Do 4pσ and 4fσ cross in NeH¹⁰⁺?

An electron in ℝ³ has H = −½Δ − 10/r_A − 1/r_B in atomic units, with A and B fixed R apart. In ξ = (r_A+r_B)/R and η = (r_B−r_A)/R, the level 4pσ has axial angular momentum m = 0, 2 nodes in ξ and one node in η, and 4fσ has m = 0, no node in ξ and 3 nodes in η (the names are those of the united atom). Are their energies E(R) ever equal?

Bounds are rounded outwards (lower ones down, upper ones up). The column "apart by at least" and the percentage come from the printed bounds.

4pσ starts from charge 11's 4p as −121/32 − (121/48)R². 3sσ and 4pσ never cross, so at large R they end at −50/9 (n = 3 on A) and −25/8 (n = 4 on A), 4pσ with parabolic numbers n₁ = 2, n₂ = 1. There it is about −25/8 − 1/R + 3/(5R²).
4fσ starts from charge 11's 4f as −121/32 − 0.1200R². 1sσ, 2pσ, 3dσ and 4fσ never cross, so at large R they end at −50 (n = 1 on A), −25/2 (n = 2 on A), −50/9 (n = 3 on A) and −25/8 (n = 4 on A), 4fσ with parabolic numbers n₁ = 0, n₂ = 3. There it is about −25/8 − 1/R − 9/(5R²).
These series put 4pσ lower at small R and 4fσ lower at large R.

With E = −2p²/R², 2r_Ar_B(H−E) is the sum of X = −∂(ξ²−1)∂ + p²(ξ²−1) − 11Rξ on ξ > 1 and Y = −∂(1−η²)∂ + p²(1−η²) − 9Rη on |η| < 1. 4pσ pairs X's third eigenvalue α with Y's second β, and 4fσ the lowest with the fourth. As α + β grows with p and vanishes at the level, a level is above a trial energy exactly when its α + β > 0 there. On Laguerre and Legendre series, X and Y are diagonal plus a sum of squares. Dropping the squares beyond a cut gives exact floors under α and β, and zeroing the coefficients beyond it gives ceilings.
At R = 0.35 and p = 0.483, 4pσ has α ≤ −2.68 and β ≤ 2.64, so α + β ≤ −0.04; 4fσ has α ≥ −12.18 and β ≥ 12.22, so α + β ≥ 0.04. So 4pσ < −2(0.483/0.35)² < 4fσ.
At R = 0.5 and p = 0.689, 4pσ has α ≥ −2.91 and β ≥ 2.94, so α + β ≥ 0.03; 4fσ has α ≤ −12.51 and β ≤ 12.46, so α + β ≤ −0.05. So 4fσ < −2(0.689/0.5)² < 4pσ.
Hence they cross between 0.35 and 0.5. At 0.5, cuts at N Laguerre and L Legendre terms give:
N | L | 4fσ | 4pσ | apart by at least | time
4 | 5 | [−3.91, −3.80] | [−4.23, −3.78] | overlap | 5 ms
5 | 5 | [−3.91, −3.80] | [−3.79, −3.78] | 0.01 | 5 ms
5 | 7 | [−3.8137, −3.8135] | [−3.7839, −3.7838] | 0.0296 | 5 ms

Bisecting [0.35, 0.5], with cuts that enclose each level to 1/30 of their difference before rounding:
R | 4pσ | 4fσ | lower | N, L (each the larger of the two levels')
0.4 | [−3.821, −3.820] | [−3.802, −3.801] | 4pσ | 6, 7
0.45 | [−3.8027, −3.8026] | [−3.8071, −3.8070] | 4fσ | 6, 7
0.42 | [−3.8134, −3.8133] | [−3.8036, −3.8035] | 4pσ | 6, 7
0.44 | [−3.80631, −3.80628] | [−3.80586, −3.80585] | 4pσ | 6, 8
0.445 | [−3.8045, −3.8044] | [−3.8065, −3.8064] | 4fσ | 6, 7
0.442 | [−3.80559, −3.80556] | [−3.80609, −3.80608] | 4fσ | 6, 8
0.441 | [−3.805928, −3.805927] | [−3.805971, −3.805969] | 4fσ | 6, 8
A crossing lies in [0.44, 0.441], a range of 0.23%. The product RE falls as R grows, by the virial theorem, so the energy there is between 0.441×(−3.806)/0.44 ≥ −3.815 and 0.44×(−3.8062)/0.441 ≤ −3.797, using long cuts for 4pσ's floor at 0.441 and its ceiling at 0.44.

There, uncertified, 4pσ has kinetic energy 3.65, ⟨ξ⟩ = 3.33 and ⟨η⟩ = −0.10 in its eigenfunctions of X and Y, and 4fσ has 3.86, 5.70 and −0.09, so the slopes differ by 0.21/0.440 ≈ 0.48. Both have m = 0, yet the non-crossing rule fails, because α is a further conserved quantity: about −2.83 for 4pσ and −12.4 for 4fσ.

Since RE falls, on a stretch [x, y] the difference 4pσ − 4fσ is at least (y × 4pσ's floor at y − x × 4fσ's ceiling at x)/y:
on [1.107, 1.2], (1.107×3.99 − 1.2×3.59)/1.2 ≥ 0.0907;
on [1.031, 1.107], (1.031×3.95 − 1.107×3.61)/1.107 ≥ 0.0688;
on [0.968, 1.031], (0.968×3.93 − 1.031×3.62)/1.031 ≥ 0.0698;
on [0.915, 0.968], (0.915×3.91 − 0.968×3.64)/0.968 ≥ 0.0559;
on [0.87, 0.915], (0.87×3.89 − 0.915×3.65)/0.915 ≥ 0.0486;
on [0.831, 0.87], (0.831×3.88 − 0.87×3.66)/0.87 ≥ 0.0460;
on [0.797, 0.831], (0.797×3.87 − 0.831×3.68)/0.831 ≥ 0.0316;
on [0.5, 0.5029], (0.5×3.813 − 0.5029×3.783)/0.5029 ≥ 0.00801.
With 27 more such stretches, not shown, that excludes a crossing from 0.5 to 1.2.